A ground-state bootstrap for a spin-½ chain with XZ, ZX and X terms

Each site n ∈ ℤ has a spin ½, with Pauli matrices Xₙ, Yₙ, Zₙ, and

H = Σₙ [−XₙZₙ₊₁ − ZₙXₙ₊₁ + 0.5 Xₙ].

Without a trial state, bound ⟨ZₙXₙ₊₁⟩ and the energy per site, e, in every translation-invariant ground state.

Bounds are rounded outwards (lower ones down, upper ones up). Widths and percentages come from the printed bounds.

A ground state is stationary and no local operator A can lower its energy, so ⟨[H, A]⟩ = 0 and ⟨A†[H, A]⟩ ≥ 0. Here

[H, Xₙ] = 2i(−Xₙ₋₁Yₙ − YₙXₙ₊₁),
[H, Yₙ] = 2i(0.5Zₙ + Xₙ₋₁Xₙ − Zₙ₋₁Zₙ + XₙXₙ₊₁ − ZₙZₙ₊₁),
[H, Zₙ] = 2i(−0.5Yₙ + Zₙ₋₁Yₙ + YₙZₙ₊₁).

A semidefinite program over locally translation-invariant density matrices on three spins gives only ⟨ZₙXₙ₊₁⟩ ≥ −0.708. Each line adds one equation, or the real part of one inequality, rescaled and with its strings translated to the origin. It was picked for its gain and brevity, from up to 12 violated ones tried at that step. Its value at the previous optimum and the program's new bound follow.
- A = X₁ + iY₁X₂: ⟨X₁ − 4X₁Z₂ − 8Z₁X₂ + 4X₁X₃⟩ ≤ −4 (was 5.66), and now ⟨ZₙXₙ₊₁⟩ ≥ −0.020.
- A = Y₁X₂ − iY₁Y₂ − 2iZ₁X₂: ⟨3X₁ − 4Z₁ − 4X₁Z₂ − 26Z₁X₂ − 8X₁X₃ − 8Z₁Z₃ − 8X₁Z₂X₃ − 4X₁Z₂Z₃ − 4Z₁X₂Z₃⟩ ≤ −4 (was 11.52), and now ⟨ZₙXₙ₊₁⟩ ≥ 0.042.
- A = X₁ + 2Z₂ − 2iZ₁Y₂: ⟨6X₁ − 4Z₁ − 5X₁Z₂ − 4Y₁Y₂ − 17Z₁X₂ + 8Z₁Z₃⟩ ≤ −8 (was 6.52), and now ⟨ZₙXₙ₊₁⟩ ≥ 0.085.
- A = 2X₁ + iY₁X₂ − iZ₁Y₂: ⟨3X₁ + 2Z₁ − 4X₁Z₂ − 4Y₁Y₂ − 20Z₁X₂ + 4X₁X₃ − 4Z₁Z₃⟩ ≤ −8 (was −4.53), and now ⟨ZₙXₙ₊₁⟩ ≥ 0.139.

Starting afresh from ⟨ZₙXₙ₊₁⟩ ≤ 0.708:
- A = Y₁X₂: ⟨2X₁ + Z₁X₂ + 2X₁X₂X₃ − 2Y₁Y₂X₃ − 2Z₁Z₂X₃⟩ = 0 (was 0.71), and now ⟨ZₙXₙ₊₁⟩ ≤ 0.699.
- A = 2X₂ + iX₁Y₂ − iY₁Z₂: ⟨3X₁ + 2Z₁ − 20X₁Z₂ − 4Y₁Y₂ − 4Z₁X₂ + 4X₁X₃ − 4Z₁Z₃⟩ ≤ −8 (was 9.42), and now ⟨ZₙXₙ₊₁⟩ ≤ 0.694.
- A = Z₁Y₂X₃: ⟨Y₁Y₂X₃ − Z₁Z₂X₃⟩ = 0 (was 0.12), and now ⟨ZₙXₙ₊₁⟩ ≤ 0.693.
- A = Z₁Y₂: ⟨2Z₁ + Y₁Y₂ − Z₁Z₂ − 2Z₁X₂X₃ − 2Z₁Y₂Y₃ + 2Z₁Z₂Z₃⟩ = 0 (was 0.35), and now ⟨ZₙXₙ₊₁⟩ ≤ 0.690.

Starting afresh from e ≤ 1.603:
- A = 2Y₂ − Z₁Y₂ + 2iZ₁Z₂: ⟨11X₁ − 12Z₁ + 2X₁X₂ − 17X₁Z₂ + 8Y₁Y₂ − 21Z₁X₂ + 8Z₁Z₃ − 4Z₁X₂X₃ + 4Z₁X₂Z₃ + 4Z₁Z₂X₃⟩ ≤ −10 (was 50.00), and now e ≤ 0.157.
- A = 2X₂ + 2iX₁Y₂ + iY₁X₂: ⟨5X₁ + 2Z₁ + 8X₁X₂ − 34X₁Z₂ − 22Z₁X₂ + 16X₁X₃ − 8X₁Z₃ − 8Z₁X₃⟩ ≤ −16 (was 23.24), and now e ≤ −0.029.
- A = X₁Z₂ + Y₁Y₂ + Z₁X₂: ⟨X₁ + Z₁ − 2X₁Z₂ − 2Z₁X₂ − 2X₁X₃ − 2Z₁Z₃⟩ ≤ 0 (was 3.45), and now e ≤ −0.135.

The state may be averaged over complex conjugation and over the Pauli strings that commute with H, which settles many equations. With the remaining ones that fit the window (for single strings A within it), and the inequalities of all A on k adjacent spins, the bounds are as follows. Widths are those of e, relative to the estimate |e| ≈ 1.55112 from the trial state below.

spins | k | equations | ⟨ZₙXₙ₊₁⟩ | e | width / |e| | time
3 | 2 | 7 | 0.392 to 0.678 | −1.591 to −0.746 | 54% | 0.08 s
4 | 3 | 22 | 0.591 to 0.653 | −1.585 to −1.323 | 17% | 0.6 s
5 | 3 | 94 | 0.605 to 0.623 | −1.55580 to −1.507 | 3.1% | 1 s
6 | 3 | 376 | 0.610 to 0.622 | −1.55580 to −1.523 | 2.1% | 34 s

A matrix-product state of bond dimension 16 has ⟨ZₙXₙ₊₁⟩ = 0.6149 and proves e ≤ −1.55112. On five spins:

conditions | ⟨ZₙXₙ₊₁⟩
equations only | −0.641 to 0.641
equations, k = 1 | −0.498 to 0.641
equations, k = 2 | 0.444 to 0.631
equations, k = 3 | 0.605 to 0.623
e ≤ −1.55112 only | 0.604 to 0.639
equations, k = 3, e ≤ −1.55112 | 0.6144 to 0.6228

The interval from commutators, of width 0.018, is 1.9 times narrower than the one from the trial energy, of width 0.035. On five spins positivity alone gives e ≥ −1.55964, and commutators raise that to −1.55580, closing about 45% of its gap to −1.55112. Without a trial state, the best bounds are 0.610 ≤ ⟨ZₙXₙ₊₁⟩ ≤ 0.622 and −1.55580 ≤ e ≤ −1.523. They come from the first table's row for six spins. The programs' certificates are not printed.